Which excitation classes a density-matrix bound needs: AlBr, (10e, 8o)

The bond length is set to 2.31 Å. H is the Coulomb Hamiltonian of 10 electrons in the 8 natural orbitals of a ¹A₁ CASSCF/def2-SVP solution, with 19 inner orbitals (10 a₁, 1 a₂, 4 b₁, 4 b₂) kept full. This finite model is defined by its integrals in double precision, and its lower bounds say nothing about the continuum.

Orbitals (C2v labels; main atomic weights; outer means beyond the valence shells):
1 (a₁): Br 4sσ
2 (b₁), 3 (b₂): Br 4pπ
4 (a₁): σ; Br 4p 82%, Al 3p 9%
5 (a₁): σ on Al; Al 3s 83%, Al 3p 14%
6 (b₁), 7 (b₂): Al 3pπ
8 (a₁): partly outer σ

The determinant Φ with occupations |22222000⟩ lies at −2814.0006 hartree. E is H's lowest singlet eigenvalue, in millihartree (mEh) from there, and −E will be called the correlation energy. If operators are sorted by whether each index is filled or empty in Φ, which classes tighten the lower bound?

Energy bounds are rounded outwards (lower ones down, upper ones up). The gaps and percentages that follow come from the printed numbers.

⟨H⟩ is linear in the one- and two-electron density matrices (the moments), so its minimum under conditions that every state obeys is a lower bound, here certified in interval arithmetic. The minimizing moments are called the optimum. With annihilators a, occupations n = a†a and their total N, ⟨B†B⟩ ≥ 0 for any linear combination B of monomials aa (D), a†a† (Q) or a†a (G). For aaa (T1) or a†aa (T2), the three-electron terms cancel in ⟨B†B + BB†⟩ ≥ 0. The moments are spin-invariant, and obey the sum rules ⟨X(N − 10)⟩ = ⟨XS_z⟩ = 0 for X = 1 or a†a.

Full CI (328 ¹A₁ functions) gives a state Ψ with the leading weights |22222000⟩ 0.935, |22220200⟩ 0.027, |22220020⟩ 0.027, |22202002⟩ 0.0048, |21212101⟩ 0.0015, |22112011⟩ 0.0015 and occupations 1.999, 1.996, 1.996, 1.986, 1.890, 0.057, 0.057, 0.017. Ψ proves E ≤ −40.8828 and is numerically exact, so a lower bound's gap to that is its own slack. DQG gives E ≥ −43.65 in 0.2 s, a gap of 2.7672 mEh, or 6.8% of the correlation energy.

Write o for an annihilator on the filled orbitals 1, 2, 3, 4 and 5, and v for one on the empty 6, 7 and 8. The column Φ has ⟨B†B⟩, or ⟨B†B + BB†⟩, in Φ for a monomial B on distinct spin orbitals. Moments are uncertified. Barring one class of monomials from the B of DQG gives:
class | monomials | Φ | E ≥ without it | factor on the gap
oo (D) | C(10,2) = 45 | 1 | −45.47 | ×1.66
ov (D) | 10×6 = 60 | 0 | −43.68 | ×1.01
vv (D) | C(6,2) = 15 | 0 | −45.48 | ×1.66
o†o† (Q) | C(10,2) = 45 | 0 | −49.60 | ×3.15
o†v† (Q) | 10×6 = 60 | 0 | −44.82 | ×1.42
v†v† (Q) | C(6,2) = 15 | 1 | −46.94 | ×2.19
o†o (G) | 10×10 = 100 | 0 | −65.5 | ×8.90
o†v (G) | 10×6 = 60 | 0 | −76.0 | ×12.7
v†o (G) | 6×10 = 60 | 1 | −64.5 | ×8.53
v†v (G) | 6×6 = 36 | 0 | −63.5 | ×8.17

Without vv, the optimum violates D, for example on orbitals 5 [σ on Al] and 6, 7 [Al 3pπ]. Take B₁ = a₅↓a₅↑, B₂ = a₆↓a₆↑ and B₃ = a₇↓a₇↑.
rounded mean of | Ψ | optimum
B₁†B₁ = n₅↑n₅↓ | 0.945 | 0.934
B₂†B₂ = n₆↑n₆↓ | 0.027 | 0.017
B₃†B₃ = n₇↑n₇↓ | 0.027 | 0.017
B₁†B₂ = a†₅↑a†₅↓a₆↓a₆↑ | −0.160 | −0.173
B₁†B₃ = a†₅↑a†₅↓a₇↓a₇↑ | −0.160 | −0.173
B₂†B₃ = a†₆↑a†₆↓a₇↓a₇↑ | 0.027 | −0.017
For B = B₁ + 2B₂ + 2B₃, the last column gives ⟨B†B⟩ = 0.934 + 4×0.017 + 4×0.017 − 4×0.173 − 4×0.173 − 8×0.017 = −0.450, against 0.097 in Ψ.

Without o†o†, the optimum violates Q, for example on orbitals 2, 3 [Br 4pπ]. Take B₁ = a†₂↑a†₂↓ and B₂ = a†₃↑a†₃↓.
rounded mean of | Ψ | optimum
B₁†B₁ = (1−n₂↑)(1−n₂↓) = 1 − n₂↑ − n₂↓ + n₂↑n₂↓ | 0.000 | −0.002
B₂†B₂ = (1−n₃↑)(1−n₃↓) = 1 − n₃↑ − n₃↓ + n₃↑n₃↓ | 0.000 | −0.002
B₁†B₂ = a₂↓a₂↑a†₃↑a†₃↓ = a†₃↑a†₃↓a₂↓a₂↑ | 0.000 | −0.007
The last column's −0.002 for B₁ is already impossible, and the cross term makes it worse. For B = B₁ + B₂, ⟨B†B⟩ = −0.002 − 0.002 − 2×0.007 = −0.018, against 0.000 in Ψ.

Without o†v, the optimum violates G, for example on orbitals 2 [Br 4pπ], 4 [σ], 6 [Al 3pπ] and 8 [partly outer σ]. Take B₁ = a†₈↓a₄↓, B₂ = a†₆↑a₂↑ and B₃ = a†₄↑a₈↑.
rounded mean of | Ψ | optimum
B₁†B₁ = n₄↓(1−n₈↓) = n₄↓ − n₄↓n₈↓ | 0.992 | 0.964
B₂†B₂ = n₂↑(1−n₆↑) = n₂↑ − n₂↑n₆↑ | 0.971 | 0.944
B₃†B₃ = (1−n₄↑)n₈↑ = n₈↑ − n₄↑n₈↑ | 0.007 | 0.022
B₁†B₂ = a†₄↓a₈↓a†₆↑a₂↑ = −a†₄↓a†₆↑a₈↓a₂↑ | 0.002 | 0.000
B₁†B₃ = a†₄↓a₈↓a†₄↑a₈↑ = a†₄↑a†₄↓a₈↓a₈↑ | −0.071 | −0.156
B₂†B₃ = a†₂↑a₆↑a†₄↑a₈↑ = a†₂↑a†₄↑a₈↑a₆↑ | −0.019 | −0.094
For B = B₁ + B₂ + 6B₃, the last column gives ⟨B†B⟩ = 0.964 + 0.944 + 36×0.022 + 2×0.000 − 12×0.156 − 12×0.094 = −0.300, against 1.139 in Ψ.

Now add one three-index class to DQG. An eigenvalue is the least value of a condition's mean square over B with coefficients of norm 1, here at the DQG optimum (– if above −10⁻⁵).
class | monomials | Φ | eigenvalue | E ≥ | gap closed
ooo (T1) | C(10,3) = 120 | 1 | – | −43.65 | 0%
oov (T1) | C(10,2)×6 = 270 | 0 | −0.0019 | −43.38 | 9.8%
ovv (T1) | 10×C(6,2) = 150 | 0 | −0.0021 | −42.859 | 29%
vvv (T1) | C(6,3) = 20 | 1 | – | −43.65 | 0%
o†oo (T2) | 10×C(10,2) = 450 | 0 | −0.0011 | −43.54 | 4.0%
o†ov (T2) | 10×10×6 = 600 | 0 | −0.0021 | −43.46 | 6.9%
o†vv (T2) | 10×C(6,2) = 150 | 1 | – | −43.65 | 0%
v†oo (T2) | 6×C(10,2) = 270 | 1 | – | −43.65 | 0%
v†ov (T2) | 6×10×6 = 360 | 0 | −0.0016 | −43.03 | 22%
v†vv (T2) | 6×C(6,2) = 90 | 0 | – | −43.65 | 0%

Within ovv, the DQG optimum violates T1, for example on orbitals 5 [σ on Al] and 6, 7 [Al 3pπ]. For B = a₇↑a₆↑a₅↓ (braces are anticommutators), {B†, B} = n₅↓n₆↑n₇↑ + (1−n₅↓)(1−n₆↑)(1−n₇↑) = 1 − n₅↓ − n₆↑ − n₇↑ + n₅↓n₆↑ + n₅↓n₇↑ + n₆↑n₇↑ has the mean 0.0004 in Ψ, but −0.0015 in that optimum. Alone, this inequality gives E ≥ −43.46, closing 6.9% of the gap.

Two classes in the same B also bring their cross terms. The best six of the 21 pairs within T1 or T2:
pair | their separate shares | E ≥ | gap closed
ooo with ovv | 0% and 29% | −42.399 | 45%
o†oo with v†ov | 4.0% and 22% | −42.437 | 44%
o†oo with o†vv | 4.0% and 0% | −42.446 | 44%
o†ov with v†vv | 6.9% and 0% | −42.451 | 43%
oov with vvv | 9.8% and 0% | −42.572 | 39%
oov with ovv | 9.8% and 29% | −42.645 | 36%

Across ooo and ovv, the DQG optimum violates T1, for example on orbitals 2 [Br 4pπ], 5 [σ on Al] and 6 [Al 3pπ]. Take B₁ = a₅↓a₅↑a₂↑ and B₂ = a₆↓a₆↑a₂↑.
rounded mean of | Ψ | DQG
{B₁†, B₁} = n₂↑n₅↑n₅↓ + (1−n₂↑)(1−n₅↑)(1−n₅↓) = 1 − n₂↑ − n₅↑ − n₅↓ + n₂↑n₅↑ + n₂↑n₅↓ + n₅↑n₅↓ | 0.9432 | 0.9427
{B₂†, B₂} = n₂↑n₆↑n₆↓ + (1−n₂↑)(1−n₆↑)(1−n₆↓) | 0.0275 | 0.0288
{B₁†, B₂} = [n₂↑ + (1−n₂↑)]a†₅↑a†₅↓a₆↓a₆↑ = a†₅↑a†₅↓a₆↓a₆↑ | −0.1599 | −0.1663
In the last column the cross term's size exceeds the Cauchy–Schwarz limit √(0.9427×0.0288) = 0.1648. For B = B₁ + 6B₂, ⟨B†B + BB†⟩ = 0.9427 + 36×0.0288 − 12×0.1663 = −0.0161, against 0.0144 in Ψ. Alone, this 2×2 block gains next to nothing.

Across o†oo and v†ov, the DQG optimum violates T2, for example on orbitals 4 [σ], 5 [σ on Al] and 8 [partly outer σ]. Take B₁ = a†₄↓a₅↑a₄↑ and B₂ = a†₈↓a₈↑a₄↑.
rounded mean of | Ψ | DQG
{B₁†, B₁} = n₄↑(1−n₄↓)n₅↑ + (1−n₄↑)n₄↓(1−n₅↑) = n₄↓ − n₄↑n₄↓ + n₄↑n₅↑ − n₄↓n₅↑ | 0.0016 | 0.0022
{B₂†, B₂} = n₄↑n₈↑(1−n₈↓) + (1−n₄↑)(1−n₈↑)n₈↓ | 0.0005 | −0.0002
{B₁†, B₂} = [n₄↑ + (1−n₄↑)]a†₅↑a†₈↓a₈↑a₄↓ = a†₅↑a†₈↓a₈↑a₄↓ | 0.0007 | 0.0015
The last column's −0.0002 for B₂ is already impossible, and the cross term makes it worse. For B = B₁ − 2B₂, ⟨B†B + BB†⟩ = 0.0022 − 4×0.0002 − 4×0.0015 = −0.0046, against 0.0008 in Ψ. Alone, this 2×2 block gives E ≥ −43.31, closing 12% of the gap.

From the best pair, classes are added according to the eigenvalue that they expose at the last optimum.
added | eigenvalue | spin-adapted operators | E ≥ | gap over −E | DQG gap closed | seconds
ooo, ovv | −0.0022 | 110 | −42.399 | 3.7% | 45% | 0.2
oov | −0.0019 | 215 | −42.118 | 3.0% | 55% | 0.4
vvv | −0.0020 | 224 | −41.890 | 2.5% | 64% | 0.5
o†ov | −0.00097 | 449 | −41.844 | 2.4% | 65% | 0.7
v†ov | −0.00043 | 584 | −41.713 | 2.0% | 70% | 0.8
o†oo, o†vv | −0.0016 | 819 | −41.155 | 0.67% | 90% | 2.1
v†oo | −0.00029 | 924 | −41.0631 | 0.44% | 93% | 3.0
v†vv | −0.00017 | 960 | −40.9384 | 0.14% | 98% | 2.4

With 11% of the operators, ooo and ovv bring 46% of what all of T1 and T2 bring.